The quadrupole polarizability of a harmonic well with a repulsive 1/r² core, in three dimensions

One particle moves in the 3D continuum with H = −½∇² + V and V = 6/r² + r²/2. The positive function ψ = r³ exp(−r²/2) solves Hψ = Eψ with E = 9/2, and so is the ground state. For W = r² P₂(cos θ), bound α = 2⟨Wψ|(H − E)⁻¹|Wψ⟩/⟨ψ|ψ⟩ from both sides, using only averages in ψ. Bounds are rounded outwards. Widths are taken from the printed bounds; other table entries, intermediate steps and diagnostics use unrounded values.

As an exception, percentages come from the printed numbers.

The density ψ² has ⟨r²⟩ = 9/2, ⟨r⁴⟩ = 99/4 and ⟨r⁶⟩ = 1287/8. With u = rψ′/ψ, ⟨u²r²⟩ = 423/8, ⟨u²r⁴⟩ = 7425/16 and ⟨u²r⁶⟩ = 142857/32, and by parts ⟨2urᵏ⟩ = −(k + 3)⟨rᵏ⟩. The angular factor Y = P₂(cos θ) has mean square 1/5, and −r²∇²Y = 6Y.

For a trial response Fψ, the energy above E is ½⟨|∇F|²⟩, so Hylleraas's principle reads α ≥ ⟨4FW − |∇F|²⟩. With F = f(r)Y this is (1/5)⟨4fr² − f′² − 6f²/r²⟩. The best multiple of r² gives Kirkwood's α ≥ (1/5)×(99/2)²/45 = 1089/100 = 10.89. Adding r⁴ gives the matrix [45, 693/2; 693/2, 14157/4] and source v = (99/2, 1287/4), so f = 13r²/8 − 3r⁴/44 and α ≥ (1/5)×(117/2) = 117/10 = 11.7.

From above, take any flow J that carries the induced charge, −∇·(ψ²J) = 2ψ²W. Then ⟨4FW − |∇F|²⟩ = ⟨|J|² − |J − ∇F|²⟩, so α ≤ ⟨|J|²⟩ (Thomson's principle), with no need for a gap. For J = aY r̂ + br∇Y, any a(r) fixes 6b = 2r³ + ra′ + (2 + 2u)a, and α ≤ (1/5)⟨a² + 6b²⟩. A purely angular flow gives α ≤ (2/15)⟨r⁶⟩ = 429/20 = 21.45. For a = cr, the bound is (1/30)[1287/2 − 2×198c + Bc²], with B = 4×(423/8) − 15×(9/2) = 144. At c = 11/8 it is α ≤ 99/8 ≈ 12.38. Two terms have B = [144, 990; 990, 16731/2] and the source 4v, so a = 143r/84 − r³/21 and α ≤ 429/35 ≈ 12.258.

With n terms on each side (powers 2, 4, 6, 8, … in f, and one lower in a):
n | ms | α ≥ | α ≤ | width/α
1 | 0.6 | 10.8 | 12.4 | 13%
2 | 2 | 11.70 | 12.26 | 4.6%
3 | 3 | 11.97 | 12.23 | 2.1%
4 | 7 | 12.08 | 12.22 | 1.1%
6 | 13 | 12.158 | 12.202 | 0.36%
8 | 28 | 12.181 | 12.200 | 0.16%
12 | 78 | 12.1930 | 12.1979 | 0.040%

Before rounding, the width is exactly ⟨|J − ∇F|²⟩. The flow accounts for 13% of it at n = 1 and 12% at n = 2. Kirkwood's value, 1089/100, is 11% too low. Read backwards with the last row, Unsöld's α ≤ 2⟨W²⟩/Δ limits the gap Δ from E to this channel's spectrum to at most 0.8120.